Two-sided bounds on the three lowest P° levels of charges −2/3, −1, +2 with masses 6, 1, ∞

Particles 1, 2 and 3 have charges −2/3, −1, +2 and masses 6, 1, ∞, and move in continuous space. With ħ = 1,
H = p₁²/12 + p₂²/2 − 4/(3r₁) − 2/r₂ + 2/(3r₁₂),
where r₁ and r₂ are measured from particle 3.
The P° sector has L = 1 and odd parity. Its continuum starts at E∞ = −16/3, the 1s energy of the pair (1, 3). Enclose its lowest levels E₁ ≤ E₂ ≤ E₃, relative to the binding energies Bₖ = E∞ − Eₖ.

Bounds and the final ranges are rounded outwards (lower ends down, upper ends up). Gaps, shortfalls and percentages in the text come from the printed numbers, unless stated otherwise.

Dropping the repulsion. Removing the positive term 2/(3r₁₂) lowers every level and leaves the hydrogenic energies −16/(3n₁²) − 2/n₂², of which those with both particles above 1s lie in the continuum. So E₁ ≥ −5.8334 (1s2p), E₂ ≥ −5.5556 (1s3p), E₃ ≥ −5.4584 (1s4p) and E₄ ≥ −5.4134 (1s5p). Particle 1's orbital is named first. The radial functions begin 1s ∝ exp(−8r₁), 2p ∝ r₂ exp(−r₂), 3p ∝ r₂(1 − (1/3)r₂) exp(−(2/3)r₂), 4p ∝ r₂(1 − 0.5r₂ + 0.05r₂²) exp(−0.5r₂) and 5p ∝ r₂(1 − 0.6r₂ + 0.096r₂² − 0.00427r₂³) exp(−0.4r₂).

Bazley's projection. Part of the repulsion can be put back: summed over the lowest j of these states, Cauchy–Schwarz gives 1/r₁₂ ≥ Σ |m⟩(D⁻¹)ₘₙ⟨n| with Dₘₙ = ⟨m|r₁₂|n⟩. For 1s2p, 1s3p, 1s4p and 1s5p,
D ≈ [2.51, −0.883, −0.369, −0.223; −0.883, 6.25, −1.88, −0.769; −0.369, −1.88, 11.5, −3.19; −0.223, −0.769, −3.19, 18.3],
(2/3)D⁻¹ ≈ [0.286, 0.0473, 0.0194, 0.00885; 0.0473, 0.122, 0.0242, 0.00991; 0.0194, 0.0242, 0.0661, 0.0128; 0.00885, 0.00991, 0.0128, 0.0392],
whose diagonal keeps 86%, 82%, 79% and 74% of their mean repulsions 0.333, 0.148, 0.0833 and 0.0533. Adding such a matrix, unrounded, to the j energies and diagonalizing gives the bounds below, for some of the j tried. States left out keep their energies, and are named in brackets where they set a bound.
j | up to | E₁ ≥ | E₂ ≥ | E₃ ≥ | E₄ ≥
1 | 1s2p | −5.5675 | −5.5556 (1s3p) | −5.4584 (1s4p) | −5.4134 (1s5p)
2 | 1s3p | −5.5663 | −5.4584 (1s4p) | −5.4307 | −5.4134 (1s5p)
3 | 1s4p | −5.5655 | −5.4363 | −5.4134 (1s5p) | −5.3889 (1s6p)
4 | 1s5p | −5.5651 | −5.4362 | −5.3908 | −5.3889 (1s6p)
5 | 1s6p | −5.5649 | −5.4361 | −5.3908 | −5.3742 (1s7p)
6 | 1s7p | −5.5647 | −5.4360 | −5.3908 | −5.3699
14 | 1s15p | −5.5644 | −5.4359 | −5.3907 | −5.3699

Temple and Lehmann. Take the bound on E₄ as ρ = −5.3699. No level lies between E₃ and ρ, so (H − E₃)(H + 5.3699) ≥ 0. Any ψ with ⟨H⟩ < −5.3699 and variance σ² then gives E₃ ≥ ⟨H⟩ − σ²/(−5.3699 − ⟨H⟩). Temple's bound uses the third Rayleigh–Ritz function, and Lehmann's the function that maximizes the right-hand side, among
ψ = [w₂P(Ω) + w₁P(Ω − 2)] exp(−8r₁ − 0.33r₂) + [w₂P(Ω − 2) + w₁P(Ω − 3)] exp(−8r₁ − 1.6r₂) + [w₂P(Ω − 1) + w₁P(Ω − 2)] exp(−9.2r₁ − 9.2r₂),
where wⱼ = xⱼ + iyⱼ, and each P(n) is any polynomial of degree n in r₁, r₂, r₁₂ (absent for n < 0). For φ = w₂ exp(−8r₁ − 0.33r₂), with θᵢ the angle at particle i,
Hφ/φ ≈ −5.3878 − 1.34/r₂ + 2/(3r₁₂),
[H, r₁₂]φ/φ ≈ −13/(6r₁₂) + (4/3) cos θ₁ + 0.33 cos θ₂ + w₁/(w₂r₁₂),
so a factor 1 + (4/7)r₁₂ cancels φ's pole at r₁₂ = 0. The table gives the Ritz upper bound, that function's variance, the two lower bounds, and the gap from Lehmann to Ritz.
Ω | terms | Ritz | σ² | Temple | Lehmann | gap/B₃ | seconds
1 | 5 | −0.126 | 9.52 | – | – | – | 0.01
2 | 17 | −5.38888 | 1.68e-4 | −5.3978 | −5.3938 | 0.089 | 0.03
3 | 43 | −5.38890 | 4.48e-5 | −5.3913 | −5.3901 | 0.022 | 0.06
4 | 89 | −5.388906 | 3.39e-6 | −5.38909 | −5.388971 | 0.0012 | 0.2
5 | 161 | −5.3889062 | 2.72e-7 | −5.388921 | −5.3889112 | 9.0e-5 | 0.7
6 | 265 | −5.38890625 | 3.45e-8 | −5.3889081 | −5.38890689 | 1.2e-5 | 3
Up to Ω = 1 the Ritz value exceeds −5.3699, so no lower bound is given. Interval arithmetic certifies −5.38890689 ≤ E₃ ≤ −5.38890625, and the upper bound gives the scale B₃ ≈ 0.05557.

A certificate of 10 terms:
ψ = (1 − 0.334r₂ + 0.0223r₂²) w₂ exp(−8r₁ − 0.33r₂) + (−0.18r₂ + 0.16r₁₂) w₂ exp(−8r₁ − 1.6r₂) + (−0.0461) w₁ exp(−8r₁ − 1.6r₂) + (−5.32r₂² − 2.23r₁r₂ + 5.9r₂r₁₂ − 0.406r₁₂²) w₂ exp(−9.2r₁ − 9.2r₂)
has ⟨H⟩ ≈ −5.38890 and σ² ≈ 3.18e-5. Subtracting 3.18e-5/0.019 gives E₃ ≥ −5.3906, which is 0.030 B₃ short of the upper bound. Refitting without each term in turn, with unrounded coefficients, multiplies the shortfall by 20, 23, 26, 1.3, 2.0, 1.1, 1.1, 1.0, 1.2, 1.0.

Where the slack in E₃ is. By quadrature, each range of the larger distance holds these shares of the Ritz function's probability and variance:
max(r₁, r₂) | probability at Ω = 4 | σ² at Ω = 2 | σ² at Ω = 4
below 0.06 | < 0.1% | 0.3% | 0.9%
0.06 to 1 | 0.2% | 82.7% | 84.3%
1 to 20 | 66.9% | 16.9% | 14.5%
20 to 40 | 32.9% | 0.1% | 0.3%
above 40 | < 0.1% | < 0.1% | < 0.1%

Level 2. The lower bound on E₃, rounded down, now serves as ρ = −5.389, with
ψ = [w₂P(Ω) + w₁P(Ω − 2)] exp(−8r₁ − 0.58r₂) + [w₂P(Ω − 2) + w₁P(Ω − 3)] exp(−8r₁ − 2.2r₂) + [w₂P(Ω − 1) + w₁P(Ω − 2)] exp(−9.2r₁ − 9.2r₂). Its first term has Hφ/φ ≈ −5.5015 − 0.84/r₂ + 2/(3r₁₂).
Ω | terms | Ritz | σ² | Temple | Lehmann | gap/B₂ | seconds
1 | 5 | −5.4136 | 0.00763 | −5.73 | −5.56 | 1.5 | 0.01
2 | 17 | −5.4309 | 0.002937 | −5.501 | −5.4397 | 0.089 | 0.04
3 | 43 | −5.43208 | 3.15e-4 | −5.4394 | −5.43290 | 0.0083 | 0.2
4 | 89 | −5.432137 | 1.46e-5 | −5.43248 | −5.432165 | 2.8e-4 | 0.3
5 | 161 | −5.4321386 | 5.80e-7 | −5.432153 | −5.4321413 | 2.7e-5 | 1
6 | 265 | −5.432138718 | 3.21e-8 | −5.43213947 | −5.43213900 | 2.9e-6 | 4
At Ω = 2, by the unrounded values, Lehmann gives up about 4.2e-4 in ⟨H⟩ to cut σ² from 0.002937 to 3.78e-4. So −5.43213900 ≤ E₂ ≤ −5.432138718, and the upper bound gives the scale B₂ ≈ 0.09881.

A certificate of 9 terms:
ψ = (1 − 0.14r₂ − 0.011r₁r₂ + 0.011r₁r₁₂ − 0.004r₂³) w₂ exp(−8r₁ − 0.58r₂) + (−0.078 − 0.37r₂ + 0.31r₁₂) w₂ exp(−8r₁ − 2.2r₂) + (−0.084) w₁ exp(−8r₁ − 2.2r₂)
has ⟨H⟩ ≈ −5.43199 and σ² ≈ 7.15e-5. Subtracting 7.15e-5/0.04299 gives E₂ ≥ −5.4337, which is 0.016 B₂ short of the upper bound. Refitted without each term in turn, the shortfall grows by factors of 13, 3.7, 1.1, 1.1, 41, 1.2, 1.8, 3.3, 1.3.

Uncertified moments of three trial functions for E₂, where a cusp is the mean logarithmic slope of ψ at contact:
function | Ritz, Ω = 2 | Lehmann, Ω = 2 | Ritz, Ω = 6
⟨r₁⟩ | 0.1875 | 0.1875 | 0.1875
⟨r₂⟩ | 8.611 | 8.346 | 9.371
⟨r₁₂⟩ | 8.614 | 8.349 | 9.373
⟨1/r₁₂⟩ | 0.1594 | 0.1670 | 0.1482
cusp in r₁ (Kato's value: −8) | −8.000 | −8.000 | −8.000

Level 1. The lower bound on E₂, rounded down, now serves as ρ = −5.433, with
ψ = [w₂P(Ω) + w₁P(Ω − 2)] exp(−8r₁ − 1.1r₂) + [w₂P(Ω − 1) + w₁P(Ω − 2)] exp(−9.2r₁ − 9.2r₂). Its first term has Hφ/φ ≈ −5.9383 + 0.2/r₂ + 2/(3r₁₂).
Ω | terms | Ritz | σ² | Temple | Lehmann | gap/B₁ | seconds
0 | 1 | −5.4618 | 0.0802 | −8.3 | −8.3 | 13 | 0.01
1 | 5 | −5.5424 | 0.0218 | −5.75 | −5.595 | 0.24 | 0.01
2 | 16 | −5.5537 | 0.00858 | −5.625 | −5.5598 | 0.027 | 0.03
3 | 38 | −5.55543 | 0.001785 | −5.571 | −5.55629 | 0.0039 | 0.1
4 | 75 | −5.55565 | 3.31e-4 | −5.5584 | −5.55577 | 5.4e-4 | 0.3
5 | 131 | −5.555676 | 3.53e-5 | −5.55597 | −5.555689 | 5.8e-5 | 0.9
6 | 210 | −5.5556788 | 4.11e-6 | −5.555713 | −5.5556803 | 6.7e-6 | 2
At Ω = 2, by the unrounded values, Lehmann gives up about 0.0018 in ⟨H⟩ to cut σ² from 0.00858 to 9.33e-4. So −5.5556803 ≤ E₁ ≤ −5.5556788, and the upper bound gives the scale B₁ ≈ 0.2223.

A certificate of 8 terms:
ψ = (1 + 0.57r₂ − 0.63r₁r₂ + 0.63r₁r₁₂ + 0.079r₂²r₁₂ + 0.17r₁r₂r₁₂ − 0.038r₂r₁₂² − 0.17r₁r₁₂²) w₂ exp(−8r₁ − 1.1r₂)
has ⟨H⟩ ≈ −5.55523 and σ² ≈ 5.21e-4. Subtracting 5.21e-4/0.12223 gives E₁ ≥ −5.5595, which is 0.017 B₁ short of the upper bound. Refitted without each term in turn, the shortfall grows by factors of 22, 14, 1.9, 1.9, 7.3, 1.3, 4.7, 1.3.

What mattered for E₁. With the space at Ω = 4 restricted in one way at a time, the unrounded bounds lie this far from the unrounded Ritz value at Ω = 6, in units of B₁:
restriction | terms | Ritz above | Lehmann below
full space | 75 | 1.1e-4 | 3.7e-4
without exp(−9.2r₁ − 9.2r₂) | 45 | 1.7e-4 | 0.0015
no r₁₂ in P | 37 | 3.3e-4 | 0.021
even powers of r₁₂ in P | 49 | 1.5e-4 | 0.0091
P linear in r₁₂ | 59 | 1.1e-4 | 8.6e-4
P quadratic in r₁₂ | 70 | 1.1e-4 | 3.8e-4
only the factor w₂ | 55 | 1.9e-4 | 0.0040
exact cusps for each factor and exponential | 46 | 2.2e-4 | 0.0087

Bazley's slack. At j = 14, with an eigenvector of about 0.939 1s2p − 0.336 1s3p − 0.064 1s4p − 0.030 1s5p + …, the bound E₁ ≥ −5.5644 falls short of the best upper bound by 0.039 B₁. By the unrounded bounds, adding the single state 2s2p recovers 0.024% of the shortfall, 2p2s 0.72%, 2p3s 0.0022%, 2p3d 0.48% and 3s2p 0.0029%. Adding 2s3p recovers under 0.001%. These gains needn't add, and these states together recover 1.3%.

What follows. Far out, particle 2 feels −4/(3r), so B = 8/(9ν²) defines an effective quantum number ν. The last 3 columns show how far each lower bound falls short of the best upper one, divided by that level's scale.
k | Bₖ | ν | no repulsion | Bazley | Lehmann
1 | 0.2223454 to 0.2223470 | 1.99943 to 1.99945 | 1.2 | 0.039 | 6.7e-6
2 | 0.098805384 to 0.098805667 | 2.99938 to 2.99940 | 1.2 | 0.038 | 2.9e-6
3 | 0.05557291 to 0.05557356 | 3.99935 to 3.99938 | 1.3 | 0.032 | 1.2e-5